An electron in a layer with an electric field: local-energy bounds

In effective atomic units, H = −½ d²/dz² + 0.25z acts in the 1D continuum region 0 < z < 3, with ψ = 0 on both walls. The electric force is 0.25, towards the left wall. Bound E, the second level, from both sides.

Bounds, including intermediate ones, are rounded outwards (lower ones down, upper ones up). Gaps and shortfalls come from the printed numbers.

Since 0.25z ≥ 0, and the second level without it is at least 2.193, E ≥ 2.193.

Put z = 3x and write ψ = f(x). On 0 < x < 1,
  Hf = [−2f″ + 27x f]/36.
The boundary conditions are f(0) = 0 and f(1) = 0. Any such f with one simple node and a bounded local energy e = Hf/f is the second eigenfunction of H − e, with eigenvalue 0, so E lies between the extremes of e. The node is put at x = 1/2. For e to stay finite, f needs f″(0) = 0, f″(1) = 0 and f″(1/2) = 0.

The simplest choice is f = x − 10x³ + 15x⁴ − 6x⁵ = x(1 − x)(1 − 2x)(1 + 3x − 3x²). Then e = (40 + 9x + 27x² − 27x³)/(12 + 36x − 36x²), which is least near x = 0.39 and greatest at x = 1, so 2.23 ≤ E ≤ 49/12.

Degree 7 allows:
  f = x(1 − x)(1 − 2x)(1 + 3x − 6x³ + 3x⁴) = x − 7x³ + 21x⁵ − 21x⁶ + 6x⁷,
  f′ = 1 − 21x² + 105x⁴ − 126x⁵ + 42x⁶,
  f″ = −42x + 420x³ − 630x⁴ + 252x⁵,
  36·Hf = 84x + 27x² − 840x³ + 1071x⁴ − 504x⁵ + 567x⁶ − 567x⁷ + 162x⁸,
  e = (28 + 93x − 57x² − 54x⁴ + 27x⁵)/(12 + 36x − 72x³ + 36x⁴).
Expand both polynomials in x^j(1 − x)^(5 − j):
j | numerator | denominator | ratio
0 | 28 | 12 | 2.333
1 | 233 | 96 | 2.427
2 | 595 | 264 | 2.254
3 | 667 | 264 | 2.527
4 | 287 | 96 | 2.990
5 | 37 | 12 | 3.083
The denominators are positive, so f has no other zero and e is a weighted mean of the ratios. Rows 2 and 5, rounded outwards, prove 2.253 ≤ E ≤ 3.084.

The next level is Δ ≈ 2.74 higher. Polynomials that share a numerical solution's node, near x = 0.4787, are fitted to flatten e about its energy. Checked exactly, they give:
degree | lower | upper | gap/Δ | seconds
7 | 2.18 | 3.01 | 0.30 | 0.007
9 | 2.557 | 2.585 | 0.010 | 0.02
11 | 2.57103 | 2.57195 | 3.4e-4 | 0.03
13 | 2.571507 | 2.571531 | 8.8e-6 | 0.03
16 | 2.571519050 | 2.571519100 | 1.8e-8 | 0.05

At E ≈ 2.5715 the eigenfunction's series begins x − 7.71x³ + 1.13x⁴ + 17.9x⁵, and f begins x − 7x³ + 21x⁵. The printed f of degree 7 has ⟨z⟩ ≈ 1.500, against 1.526 for the eigenfunction (both uncertified). Its bounds are 0.30 Δ apart, while its mean energy is only 0.0010 Δ below E (from unrounded values). With the node held at 1/2, the fit of degree 16 gives only 2.30 ≤ E ≤ 2.83, a gap of 0.19 Δ. The comparison bound falls short of the best upper bound by 0.14 Δ (potential's minimum).

Local-energy bounds on the same level with ∂ψ/∂z = −σψ at z = 3:
σ | lower | upper
0 | 1.6382 | 1.6383
0.3 | 1.7459 | 1.7460
3 | 2.2269 | 2.2270
∞ (ψ = 0) | 2.5715 | 2.5716